Two-electron density-matrix bounds for hydroxylamine (H₂NOH) with its H1–N–O–H3 dihedral at 180°, (8e, 8o)

The model geometry is Cs, with these bond lengths in Å: N–O 1.41; N–H1, N–H2 1.02; O–H3 0.96. Angles: H1–N–O 105°, H3–O–N 104°. Dihedral: H1–N–O–H3 124°. From there the two halves turn rigidly about N–O, until the dihedral H1–N–O–H3 is 180°. H is the Coulomb Hamiltonian of 8 electrons in the 8 natural orbitals of a singlet CASSCF/def2-SVP solution, with 5 inner orbitals kept full. This finite model is defined by its integrals in double precision, and its lower bounds say nothing about the continuum.

Orbitals (main atomic weights):
1: mixed; N 2p 33%, O 2p 26%, H1 1s 19%
2: σ(N–H2); N 2p 44%, H2 1s 24%
3: mixed; N 2p 35%, O 2p 24%, H1 1s 15%
4: σ(N–O); O 2p 54%, N 2p 39%
5: σ*(N–O); N 2p 41%, O 2p 34%
6: σ*(N–H1, O–H3); H3 1s 31%, H1 1s 14%, O 2p 13%, non-valence 11%
7: σ*(N–H2); H2 1s 46%, N 2p 27%
8: σ*(N–H1); H1 1s 40%, H3 1s 20%, N 2p 19%, non-valence 10%

The determinant Φ with occupations |22220000⟩ lies at −130.8764 hartree. E is H's lowest singlet eigenvalue, in millihartree (mEh) from there, and −E will be called the correlation energy. How closely does each positivity condition bound E, and what does it forbid?

Energy bounds are rounded outwards (lower ones down, upper ones up). The gaps and percentages that follow come from the printed numbers, and are rounded down where marked ≥.

⟨H⟩ is linear in the one- and two-electron density matrices (the moments), so its minimum under conditions that every state obeys is a lower bound, here certified in interval arithmetic. The minimizing moments are called the optimum. With annihilators a, occupations n = a†a and their total N, ⟨B†B⟩ ≥ 0 for any linear combination B of monomials aa (D), a†a† (Q) or a†a (G). For aaa (T1) or a†aa (T2), the three-electron terms cancel in ⟨B†B + BB†⟩ ≥ 0. The moments are spin-invariant, and obey the sum rules ⟨X(N − 8)⟩ = ⟨XS_z⟩ = 0 for X = 1 or a†a. So the 8 electrons form 10 singlet and 18 triplet pairs, as do the 8 holes. The 1,108 distinct moments fill blocks of these sizes.
operators | size
D, Q, spin 0 | 36
D, Q, spin 1 | 28
G, spin 0 | 64
G, spin 1 | 64
T1, spin 1/2 | 168
T1, spin 3/2 | 56
T2, spin 1/2 | 512
T2, spin 3/2 | 224

H couples Φ by V = 215 mEh to a function with occupations |22202000⟩ that lies Δ = 1640 above it, so those two alone reach about Δ/2 − √(V² + Δ²/4) = −28. Full CI (1,764 singlet functions) gives a state Ψ with the leading weights |22220000⟩ 0.949, |22202000⟩ 0.013, |12120101⟩ 0.0038, |20220020⟩ 0.0024, |12211100⟩ 0.0023, |21120020⟩ 0.0018 and occupations 1.979, 1.978, 1.976, 1.963, 0.038, 0.023, 0.022, 0.021. Ψ proves E ≤ −113.062 and is numerically exact, so a lower bound's gap to that is its own slack. Among cheaper upper bounds, CISD (153 functions) gives −108.5, CISDT (569 functions) gives −108.8 and CISDTQ (1,195 functions) gives −112.986.

In the ladder, Pauli caps each spin orbital at one electron. An eigenvalue is the least value of a condition's mean square over B with coefficients of norm 1, and the last column has those below −10⁻⁵ of the next two conditions, at each optimum.
conditions | E ≥ | gap | gap over −E | seconds | eigenvalues
D | −5364 | 5250.938 | 4644% | 1.1 | Q −3.0, G −12
D+Pauli | −4077 | 3963.938 | 3506% | 0.9 | Q −1.0, G −6.0
DQ | −554 | 440.938 | 390% | 1.0 | G −1.3, T1 −0.34
DG | −123.66 | 10.598 | 9.4% | 1.4 | Q −0.027, T1 −0.021
DQG | −120.47 | 7.408 | 6.6% | 1.3 | T1 −0.0042, T2 −0.0058
DQG+T1 | −114.950 | 1.888 | 1.7% | 3.1 | T2 −0.0020
DQG+T2 | −113.358 | 0.296 | 0.26% | 27 | –
DQG+T1+T2 | −113.356 | 0.294 | 0.26% | 32 | –

D alone lets orbital 1 [mixed] hold 3.21 electrons, and Pauli closes 25% of the D gap.

The D+Pauli optimum violates Q, for example on orbital 3 [mixed]. For B = a†₃↑a†₃↓, B†B = (1−n₃↑)(1−n₃↓) = 1 − n₃↑ − n₃↓ + n₃↑n₃↓ has the mean 0.004 in Ψ, but −0.829 in that optimum. In all, Q closes 89% of the D+Pauli gap. Imposing this inequality alone gives E ≥ −4069, or 0.2% of the gain from Q.

The DQ optimum violates G, for example on orbitals 6 [σ*(N–H1, O–H3)] and 8 [σ*(N–H1)]. Take B₁ = a†₈↓a₆↓ and B₂ = a†₆↑a₈↑.
rounded mean of | Ψ | DQ
B₁†B₁ = n₆↓(1−n₈↓) = n₆↓ − n₆↓n₈↓ | 0.011 | 0.056
B₂†B₂ = (1−n₆↑)n₈↑ = n₈↑ − n₆↑n₈↑ | 0.011 | 0.010
B₁†B₂ = a†₆↓a₈↓a†₆↑a₈↑ = a†₆↑a†₆↓a₈↓a₈↑ | 0.003 | −0.116
In the last column the cross term's size exceeds the Cauchy–Schwarz limit √(0.056×0.010) = 0.024. For B = B₁ + B₂, ⟨B†B⟩ = 0.056 + 0.010 − 2×0.116 = −0.166, against 0.028 in Ψ. In all, G closes 98% of the DQ gap. Imposing this 2×2 block alone gains next to nothing. All of G on these 2 orbitals gains next to nothing.

The DG optimum violates Q, for example on orbitals 2 [σ(N–H2)], 4 [σ(N–O)] and 5 [σ*(N–O)]. Take B₁ = a†₅↑a†₅↓, B₂ = a†₄↑a†₄↓ and B₃ = a†₂↑a†₂↓.
rounded mean of | Ψ | DG
B₁†B₁ = (1−n₅↑)(1−n₅↓) = 1 − n₅↑ − n₅↓ + n₅↑n₅↓ | 0.977 | 0.977
B₂†B₂ = (1−n₄↑)(1−n₄↓) = 1 − n₄↑ − n₄↓ + n₄↑n₄↓ | 0.014 | 0.015
B₃†B₃ = (1−n₂↑)(1−n₂↓) = 1 − n₂↑ − n₂↓ + n₂↑n₂↓ | 0.005 | 0.005
B₁†B₂ = a₅↓a₅↑a†₄↑a†₄↓ = a†₄↑a†₄↓a₅↓a₅↑ | −0.114 | −0.121
B₁†B₃ = a₅↓a₅↑a†₂↑a†₂↓ = a†₂↑a†₂↓a₅↓a₅↑ | −0.012 | −0.035
B₂†B₃ = a₄↓a₄↑a†₂↑a†₂↓ = a†₂↑a†₂↓a₄↓a₄↑ | 0.002 | −0.006
For B = B₁ + 5B₂ + 4B₃, the last column gives ⟨B†B⟩ = 0.977 + 25×0.015 + 16×0.005 − 10×0.121 − 8×0.035 − 40×0.006 = −0.298, against 0.251 in Ψ. In all, Q closes 30% of the DG gap. Imposing this 3×3 block alone gives E ≥ −123.41, or 7.8% of the gain from Q. All of Q on these 3 orbitals gives E ≥ −123.36, or 9.4% of that gain.

The DQG optimum violates T1, for example on orbitals 2 [σ(N–H2)], 4 [σ(N–O)] and 5 [σ*(N–O)]. Take B₁ = a₅↑a₄↓a₄↑ and B₂ = a₅↑a₄↑a₂↓ (braces are anticommutators).
rounded mean of | Ψ | DQG
{B₁†, B₁} = n₄↑n₄↓n₅↑ + (1−n₄↑)(1−n₄↓)(1−n₅↑) = 1 − n₄↑ − n₄↓ − n₅↑ + n₄↑n₄↓ + n₄↑n₅↑ + n₄↓n₅↑ | 0.0014 | 0.0006
{B₂†, B₂} = n₂↓n₄↑n₅↑ + (1−n₂↓)(1−n₄↑)(1−n₅↑) | 0.0014 | 0.0003
{B₁†, B₂} = −[n₄↑n₅↑ − (1−n₄↑)(1−n₅↑)]a†₄↓a₂↓ = (1 − n₄↑ − n₅↑)a†₄↓a₂↓ | 0.0007 | 0.0012
In the last column the cross term's size exceeds the Cauchy–Schwarz limit √(0.0006×0.0003) = 0.0004. For B = B₁ − B₂, ⟨B†B + BB†⟩ = 0.0006 + 0.0003 − 2×0.0012 = −0.0015, against 0.0014 in Ψ. In all, T1 closes 75% of the DQG gap. Imposing this 2×2 block alone gives E ≥ −120.42, or 0.9% of the gain from T1. All of T1 on these 3 orbitals gives E ≥ −120.40, or 1.3% of that gain.

The DQG optimum violates T2, for example on orbitals 1 [mixed], 4 [σ(N–O)], 5 [σ*(N–O)] and 6 [σ*(N–H1, O–H3)]. Take B₁ = a†₆↓a₅↑a₁↑ and B₂ = a†₅↓a₅↑a₄↑.
rounded mean of | Ψ | DQG
{B₁†, B₁} = n₁↑n₅↑(1−n₆↓) + (1−n₁↑)(1−n₅↑)n₆↓ = n₆↓ + n₁↑n₅↑ − n₁↑n₆↓ − n₅↑n₆↓ | 0.0198 | 0.0174
{B₂†, B₂} = n₄↑n₅↑(1−n₅↓) + (1−n₄↑)(1−n₅↑)n₅↓ | 0.0015 | −0.0001
{B₁†, B₂} = −[n₅↑ + (1−n₅↑)]a†₁↑a†₅↓a₆↓a₄↑ = −a†₁↑a†₅↓a₆↓a₄↑ | 0.0022 | 0.0040
The last column's −0.0001 for B₂ is already impossible, and the cross term makes it worse. For B = B₁ − 3B₂, ⟨B†B + BB†⟩ = 0.0174 − 9×0.0001 − 6×0.0040 = −0.0075, against 0.0201 in Ψ. In all, T2 closes 96% of the DQG gap. Imposing this 2×2 block alone gives E ≥ −120.36, or 1.5% of the gain from T2. All of T2 on these 4 orbitals gives E ≥ −120.07, or 5.6% of that gain.

T2 closes 84% of the DQG+T1 gap. Its eigenvalue −0.0020 at that optimum belongs to B = 0.24 n₈↑a₁↑ − 0.23 a†₆↑a₈↑a₃↑ + 0.22 n₆↑a₁↑ − 0.21 a†₈↑a₆↑a₃↑ − 0.19 a†₁↓a₃↓a₃↑ + …

The optima's moments, here and above, are uncertified. In this selection, n with no arrow counts both spins, and S is an orbital's spin.
rounded mean of | Ψ | DQG+T1+T2 | DQG+T1 | DQG | DQ
n₁ | 1.979 | 1.979 | 1.979 | 1.977 | 1.562
n₂ | 1.978 | 1.978 | 1.977 | 1.975 | 1.602
n₃ | 1.976 | 1.976 | 1.974 | 1.973 | 1.519
n₄ | 1.963 | 1.963 | 1.962 | 1.960 | 1.546
n₅ | 0.038 | 0.038 | 0.039 | 0.040 | 0.451
n₆ | 0.023 | 0.023 | 0.024 | 0.025 | 0.518
n₇ | 0.022 | 0.023 | 0.023 | 0.025 | 0.376
n₈ | 0.021 | 0.022 | 0.022 | 0.024 | 0.426
a†₅↑a†₅↓a₄↓a₄↑ | −0.114 | −0.115 | −0.116 | −0.120 | −0.229
a†₇↑a†₇↓a₂↓a₂↑ | −0.050 | −0.050 | −0.049 | −0.049 | −0.043
a†₈↑a†₈↓a₁↓a₁↑ | −0.042 | −0.042 | −0.042 | −0.045 | −0.200
S₁·S₃ | −0.005 | −0.005 | −0.004 | −0.005 | 0.068
S₆·S₈ | −0.005 | −0.005 | −0.004 | −0.005 | 0.094

So −113.356 ≤ E ≤ −113.062. CISD provably holds at least 108.5/120.47 ≥ 90.0% of the correlation energy by DQG, and 108.5/113.356 ≥ 95.7% by DQG+T1+T2.